The mixture A₂B in a three-dimensional trap, with Gaussian forces

Two bosons A of mass 1 and one particle B of mass 6 move in ℝ³, each with p²/2m + ½mx² (ħ = ω = 1). A pair at distance r has V = −exp(−r²/2.25) for AA and V = −exp(−r²/2.25) for AB. E is the ground-state energy.

Bounds, including those on the pairs' levels, are rounded outwards (lower ones down, upper ones up). The gap and percentages come from the printed numbers.

The total mass is 2 + 6 = 8. Post's identity makes H − 3/2 a sum of pair terms ½wp² + ½kr² + V, with k = mm′/8 and w = (m + m′)²/(8mm′). Bazley's projection certifies their levels.
pair | number | k | w | √(wk) | first order | level ≥
AA | 1 | 1/8 | 1/2 | 0.2500 | 0.3750 − 0.3852 | −0.1116
AB | 2 | 3/4 | 49/48 | 0.8750 | 1.3125 − 0.5344 | 0.7492
So E ≥ 1.5 − 0.1116 + 2 × 0.7492 = 2.8868.

The internal kinetic energy of A₂ can be reshared, since any normalized mix of pᵢ − P/N, pⱼ − P′/N′ and two species' relative momentum is conjugate to r, with P and P′ their total momenta. A share s from N bosons of total mass M gives like pairs w = 4s/M, and n unlike pairs √w = Σ√(s(N − 1)²/Mn) + √((M + M′)²/8MM′n). A gives 0.4 (was 1/4) to AA and 0.6 (was 3/4) to AB (0.17 s to optimize).
pair | w, rounded down | √(wk) | first order | level ≥
AA | 0.4 × 2 ≥ 0.80000 | 0.3162 | 0.4743 − 0.3230 | 0.0693
AB | [√(0.6 × 1/4) + √(1/3)]² ≥ 0.93054 | 0.8354 | 1.2531 − 0.5470 | 0.6766
Now E ≥ 1.5 + 0.0693 + 2 × 0.6766 = 2.9225.

From above take exp(−½Σar²), with a = 0.23 for AA and 0.92 for AB. A pair has ⟨r²⟩ = (3/2)R and ⟨exp(−r²/2.25)⟩ = (1 + R/2.25)^(−3/2), where R is its resistance in a network of conductances a. Modes within A have stiffness 2 × 0.23 + 1 × 0.92 = 1.38. Energies are rounded up.
pair | R | (3/4)a(1/m + 1/m′) | (3/4)kR | ⟨V⟩ | all such pairs
AA | 2/1.38 ≈ 1.44928 | 0.34500 | 0.13587 | −0.47434 | 0.00653
AB | (1/2)/1.38 + 1/1.840 ≈ 0.9058 | 0.80500 | 0.50952 | −0.60201 | 1.42502
With the centre of mass, E ≤ 2.9316.

So 2.9225 ≤ E ≤ 2.9316. The gap 0.0091 is 0.54% of the trial state's Σ|⟨V⟩| = 1.68, and resharing closed 80% of Post's. Gaussians of the unrounded widths overshoot the reshared levels by totals of 0.0062 for AA and 0.0028 for AB, leaving 0.0001 for the trial state's extra kinetic energy and rounding.

Changing only AB gives:
V for AB | A's share to AB | Post | reshared | upper
exp(−r²/2.25) | 0.43 | 5.016 | 5.130 | 5.146
−0.5 exp(−r²/2.25) | 0.56 | 3.464 | 3.514 | 3.523
−2 exp(−r²/2.25) | 0.66 | 1.661 | 1.675 | 1.688